The magnetization curve of a spin-½ Heisenberg strip with three sites, one triangle and two squares per cell

Each cell n ∈ ℤ has spins aₙ, bₙ and cₙ of length ½ (ħ = 1), and

H = H₀ − h Sᶻ_total, with H₀ = Σₙ [aₙ·cₙ + 0.5 (aₙ·aₙ₊₁ + aₙ·bₙ₊₁ + bₙ·cₙ₊₁ + cₙ·bₙ₊₁ + cₙ·aₙ₊₂)].

Bound M, the ground state's Sᶻ per cell, for h ≥ 0.

Bounds on energies, M and h are rounded outwards (lower ones down, upper ones up). Widths come from the printed bounds.

Let e(h) be the ground-state energy per cell. At h = 1.2, the translates of

K = a₂·c₂ + 0.5 a₂·a₃ + 0.5 a₂·b₃ + 0.5 b₁·c₂ + 0.02 c₁·b₂ + 0.48 c₂·b₃ + 0.5 c₁·a₃ − 0.68 aᶻ₂ − 0.52 aᶻ₃ − bᶻ₁ − 0.2 bᶻ₃ − 0.38 cᶻ₁ − 0.82 cᶻ₂

add up to H. The lowest sectors of K begin at −1.615 for total Sᶻ = −½ (35 states), −1.799 for ½ (35), −1.801 for 3/2 (21) and −1.743 for 5/2 (7). So e(1.2) ≥ −1.801.

Below, L ≤ e comes in the same way from clusters of up to ten spins, with the best added operator that cancels between translates. These are separate certificates, which are not printed, and L(1.2) = −1.528 improves on the bound from K. A matrix-product state with ⟨H₀⟩ ≤ ε and magnetization m (both rounded safely) gives e ≤ U = ε − hm, rounded up. Reversing all spins shows that M ≥ 0 for h > 0. A ground state at h is a trial state at h′, so (h′ − h)M ≤ U(h) − L(h′), and the best h′ on each side gives the last column. A cluster certificate proves M = 1.5 for h > 2.466.

h | ε | m | U | L | proved M
0 | −0.97 | 0 | −0.97 | −1.013 | within ±0.36
0.2 | −0.946 | 0.2915 | −1.0043 | −1.044 | 0 to 0.50
0.4 | −0.9103 | 0.4119 | −1.075 | −1.111 | 0.15 to 0.55
0.6 | −0.8703 | 0.5 | −1.1703 | −1.203 | 0.31 to 0.59
0.8 | −0.8703 | 0.5 | −1.2703 | −1.303 | 0.39 to 0.65
1 | −0.7996 | 0.5735 | −1.3731 | −1.404 | 0.43 to 0.76
1.2 | −0.6701 | 0.6916 | −1.5 | −1.528 | 0.49 to 0.87
1.4 | −0.5303 | 0.7992 | −1.6491 | −1.675 | 0.61 to 0.98
1.6 | −0.365 | 0.9094 | −1.82 | −1.846 | 0.73 to 1.09
1.8 | −0.167 | 1.0258 | −2.0134 | −2.04 | 0.84 to 1.20
2 | 0.0519 | 1.141 | −2.2301 | −2.253 | 0.96 to 1.29
2.2 | 0.2749 | 1.2473 | −2.4691 | −2.497 | 1.08 to 1.37
2.4 | 0.5714 | 1.3757 | −2.7302 | −2.743 | 1.19 to 1.48
2.6 | 0.875 | 1.5 | −3.025 | −3.025 | 1.5

The trial states stay at m ≈ 1/2 (1/3 of saturation) from h = 0.6 to 0.8, but with U − L up to 0.0327 there, M is held only loosely. The trial state at h = 0.6 has, averaged over n, ⟨aᶻₙ⟩ = 0.124, ⟨bᶻₙ⟩ = 0.457, ⟨cᶻₙ⟩ = −0.081, ⟨aₙ·cₙ⟩ = −0.599, ⟨aₙ·aₙ₊₁⟩ = −0.149, ⟨aₙ·bₙ₊₁⟩ = 0.109, ⟨bₙ·cₙ₊₁⟩ = −0.193, ⟨cₙ·bₙ₊₁⟩ = −0.129 and ⟨cₙ·aₙ₊₂⟩ = −0.182.

At h = 0.8, the rows 0.4 and 1.2 give (−1.111 + 1.2703)/0.4 ≤ M ≤ (−1.2703 + 1.528)/0.4. That interval depends on the cluster (a run of sites in the order a₁, b₁, c₁, a₂, …) as follows.

best of up to three clusters of each length, by the sum of both L | L(0.4) | L(1.2) | M(0.8) | width, as a part of saturation | time
c₁…c₃ | −1.267 | −1.592 | 0.008 to 0.81 | 53% | 0.2 s
c₁…a₄ | −1.199 | −1.559 | 0.17 to 0.73 | 37% | 0.4 s
b₁…a₄ | −1.123 | −1.556 | 0.36 to 0.72 | 24% | 2 s
first table (up to 10 spins) | −1.111 | −1.528 | 0.39 to 0.65 | 17% | 10 s

The rounded table can't prove an exactly flat plateau, but it limits how wide one can be. A state of magnetization M has ⟨H₀⟩ ≥ L + hM for every row of the first table. To be a ground state it must lie at or below every trial energy, which is possible only between the fields listed here for chosen values of M.

M | ⟨H₀⟩ ≥ | lowest h | highest h
0 | −1.013 | 0 | (−0.946 + 1.013)/0.2915 ≤ 0.23
1/2 | −0.903 | (−0.903 + 0.946)/(0.5 − 0.2915) ≥ 0.20 | (−0.6701 + 0.903)/(0.6916 − 0.5) ≤ 1.22
1 | −0.24 | (−0.24 + 0.5303)/(1 − 0.7992) ≥ 1.44 | (0.0519 + 0.24)/(1.141 − 1) ≤ 2.08